Traces of powers of H for the XY model on a star with three arms

Each site has a spin ½ with Pauli matrices X, Y, Z, and a string is a product of these. From symmetries and four moments of the spectrum, bound the lowest eigenvalue E₀ of
  (a) H = 2X₁X₂ + 3X₁X₃ + 2X₁X₄ − 2Y₁Y₂ + Y₁Y₃ − 2Y₁Y₄
  (b) H = −X₁X₂ − X₁X₃ − X₁X₄ − Y₁Y₂ − Y₁Y₃ − Y₁Y₄
  (c) H = −4X₁X₂ − 4X₁X₃ − 4X₁X₄ − 3Y₁Y₂ − 3Y₁Y₃ − 3Y₁Y₄

Bounds are rounded outwards (lower ones down, upper ones up). Percentages come from the rounded numbers as printed.

(a) Let τ be the trace divided by 16, which picks out the constant term. Then τ(H) = 0 and τ(H²) = 4 + 9 + 4 + 4 + 1 + 4 = 26. The commuting pairs give
  2(2X₁X₂)(3X₁X₃) = 12X₂X₃
  2(2X₁X₂)(2X₁X₄) = 8X₂X₄
  2(2X₁X₂)(−2Y₁Y₂) = 8Z₁Z₂
  2(3X₁X₃)(2X₁X₄) = 12X₃X₄
  2(3X₁X₃)(Y₁Y₃) = −6Z₁Z₃
  2(2X₁X₄)(−2Y₁Y₄) = 8Z₁Z₄
  2(−2Y₁Y₂)(Y₁Y₃) = −4Y₂Y₃
  2(−2Y₁Y₂)(−2Y₁Y₄) = 8Y₂Y₄
  2(Y₁Y₃)(−2Y₁Y₄) = −4Y₃Y₄
so H² = 26 + 12X₂X₃ + 8X₂X₄ + 8Z₁Z₂ + 12X₃X₄ − 6Z₁Z₃ + 8Z₁Z₄ − 4Y₂Y₃ + 8Y₂Y₄ − 4Y₃Y₄. Pairing equal strings, τ(H³) = 0 and τ(H⁴) = 26² + 12² + 8² + 8² + 12² + 6² + 8² + 4² + 8² + 4² = 1288.

By Samuelson's inequality, a value taken by a fraction w of a list is within √(variance·(1/w − 1)) of its mean. With w = 1/16, E₀ ≥ −√(26·15) = −√390 ≥ −19.7485.

The string Z₁ anticommutes with every term, so −E₀ is a level of equal multiplicity, and E₀² fills at least 1/8 of the spectrum of H². For H², the variance is τ(H⁴) − τ(H²)². Here the mean is 26 and the variance is 1288 − 676 = 612. So E₀² ≤ 26 + √(612·7) = 26 + 6√119, and E₀ ≥ −9.5631.

The best mixed state proportional to (H − b)² has as its energy the lower root of τ(H²)x² − τ(H³)x − τ(H²)². From 26x² − 676 = 0, E₀ ≤ −√26 ≤ −5.0990. To do better, start from the uniform mixture with X₁X₂ = X₁X₃ = X₁X₄ = −1. With c = cos θ and s = sin θ, U = exp(iθG/2) has U†PU = cP + i·sPG if P anticommutes with G. Apply U in turn for
  G = Z₁X₃Y₄, c₁ = 12/13, s₁ = 5/13
  G = Z₁Y₂X₄, c₂ = 12/13, s₂ = 5/13
  G = Z₁Y₃X₄, c₃ = 40/41, s₃ = −9/41
Only products of the fixed strings have nonzero means in the starting state, so ⟨X₁X₂⟩ = −c₁c₃ = −480/533, ⟨X₁X₃⟩ = −c₁c₂ = −144/169, ⟨X₁X₄⟩ = −c₂c₃ = −480/533, ⟨Y₁Y₂⟩ = s₂c₃ = 200/533, ⟨Y₁Y₃⟩ = c₂s₃ = −108/533, ⟨Y₁Y₄⟩ = s₁ = 5/13. This gives ⟨H⟩ = 2·(−480/533) + 3·(−144/169) + 2·(−480/533) − 2·(200/533) − 108/533 − 2·(5/13) ≤ −7.8807.

Hence −9.5631 ≤ E₀ ≤ −7.8807, a gap of 21% of the trial energy's depth below the spectrum's mean (at 0). Numerically (uncertified) E₀ ≈ −8.1677, so the lower bound has 83% of the slack.

(b) Here τ(H²) = 1 + 1 + 1 + 1 + 1 + 1 = 6. The commuting pairs give
  2(−X₁X₂)(−X₁X₃) = 2X₂X₃
  2(−X₁X₂)(−X₁X₄) = 2X₂X₄
  2(−X₁X₂)(−Y₁Y₂) = −2Z₁Z₂
  2(−X₁X₃)(−X₁X₄) = 2X₃X₄
  2(−X₁X₃)(−Y₁Y₃) = −2Z₁Z₃
  2(−X₁X₄)(−Y₁Y₄) = −2Z₁Z₄
  2(−Y₁Y₂)(−Y₁Y₃) = 2Y₂Y₃
  2(−Y₁Y₂)(−Y₁Y₄) = 2Y₂Y₄
  2(−Y₁Y₃)(−Y₁Y₄) = 2Y₃Y₄
so H² = 6 + 2X₂X₃ + 2X₂X₄ − 2Z₁Z₂ + 2X₃X₄ − 2Z₁Z₃ − 2Z₁Z₄ + 2Y₂Y₃ + 2Y₂Y₄ + 2Y₃Y₄. Pairing equal strings, τ(H³) = 0 and τ(H⁴) = 6² + 2² + 2² + 2² + 2² + 2² + 2² + 2² + 2² + 2² = 72.

With w = 1/16, E₀ ≥ −√(6·15) = −3√10 ≥ −9.4869.

The string Z₁ anticommutes with every term, so E₀² fills at least 1/8 of the spectrum of H². Here the mean is 6 and the variance is 72 − 36 = 36. So E₀² ≤ 6 + √(36·7) = 6 + 6√7, and E₀ ≥ −4.6771.

From 6x² − 36 = 0, E₀ ≤ −√6 ≤ −2.4494. To do better, start from the uniform mixture with X₁X₂ = X₁X₃ = X₁X₄ = 1. Apply U in turn for
  G = Z₁X₃Y₄, c₁ = 15/17, s₁ = −8/17
  G = Z₁Y₃X₄, c₂ = 15/17, s₂ = −8/17
  G = Z₁Y₂X₄, c₃ = 12/13, s₃ = −5/13
Then ⟨X₁X₂⟩ = c₁c₂ = 225/289, ⟨X₁X₃⟩ = c₁c₃ = 180/221, ⟨X₁X₄⟩ = c₂c₃ = 180/221, ⟨Y₁Y₂⟩ = −c₂s₃ = 75/221, ⟨Y₁Y₃⟩ = −s₂c₃ = 96/221, ⟨Y₁Y₄⟩ = −s₁ = 8/17. This gives ⟨H⟩ = −225/289 − 180/221 − 180/221 − 75/221 − 96/221 − 8/17 ≤ −3.6518.

Hence −4.6771 ≤ E₀ ≤ −3.6518, a gap of 28% of the trial energy's depth below the spectrum's mean (at 0). Numerically E₀ ≈ −4.0000, so the lower bound has 66% of the slack.

(c) Here τ(H²) = 16 + 16 + 16 + 9 + 9 + 9 = 75. The commuting pairs give
  2(−4X₁X₂)(−4X₁X₃) = 32X₂X₃
  2(−4X₁X₂)(−4X₁X₄) = 32X₂X₄
  2(−4X₁X₂)(−3Y₁Y₂) = −24Z₁Z₂
  2(−4X₁X₃)(−4X₁X₄) = 32X₃X₄
  2(−4X₁X₃)(−3Y₁Y₃) = −24Z₁Z₃
  2(−4X₁X₄)(−3Y₁Y₄) = −24Z₁Z₄
  2(−3Y₁Y₂)(−3Y₁Y₃) = 18Y₂Y₃
  2(−3Y₁Y₂)(−3Y₁Y₄) = 18Y₂Y₄
  2(−3Y₁Y₃)(−3Y₁Y₄) = 18Y₃Y₄
so H² = 75 + 32X₂X₃ + 32X₂X₄ − 24Z₁Z₂ + 32X₃X₄ − 24Z₁Z₃ − 24Z₁Z₄ + 18Y₂Y₃ + 18Y₂Y₄ + 18Y₃Y₄. Pairing equal strings, τ(H³) = 0 and τ(H⁴) = 75² + 32² + 32² + 24² + 32² + 24² + 24² + 18² + 18² + 18² = 11397.

With w = 1/16, E₀ ≥ −√(75·15) = −15√5 ≥ −33.5411.

The string Z₁ anticommutes with every term, so E₀² fills at least 1/8 of the spectrum of H². Here the mean is 75 and the variance is 11397 − 5625 = 5772. So E₀² ≤ 75 + √(5772·7) = 75 + 2√10101, and E₀ ≥ −16.6135.

From 75x² − 5625 = 0, E₀ ≤ −5√3 ≤ −8.6602. To do better, start from the uniform mixture with X₁X₂ = X₁X₃ = X₁X₄ = 1. Apply U in turn for
  G = Z₁X₃Y₄, c₁ = 12/13, s₁ = −5/13
  G = Z₁Y₃X₄, c₂ = 12/13, s₂ = −5/13
  G = Z₁Y₂X₄, c₃ = 24/25, s₃ = −7/25
Then ⟨X₁X₂⟩ = c₁c₂ = 144/169, ⟨X₁X₃⟩ = c₁c₃ = 288/325, ⟨X₁X₄⟩ = c₂c₃ = 288/325, ⟨Y₁Y₂⟩ = −c₂s₃ = 84/325, ⟨Y₁Y₃⟩ = −s₂c₃ = 24/65, ⟨Y₁Y₄⟩ = −s₁ = 5/13. This gives ⟨H⟩ = −4·(144/169) − 4·(288/325) − 4·(288/325) − 3·(84/325) − 3·(24/65) − 3·(5/13) ≤ −13.5344.

Hence −16.6135 ≤ E₀ ≤ −13.5344, a gap of 23% of the trial energy's depth below the spectrum's mean (at 0). Numerically E₀ ≈ −14.2111, so the lower bound has 78% of the slack.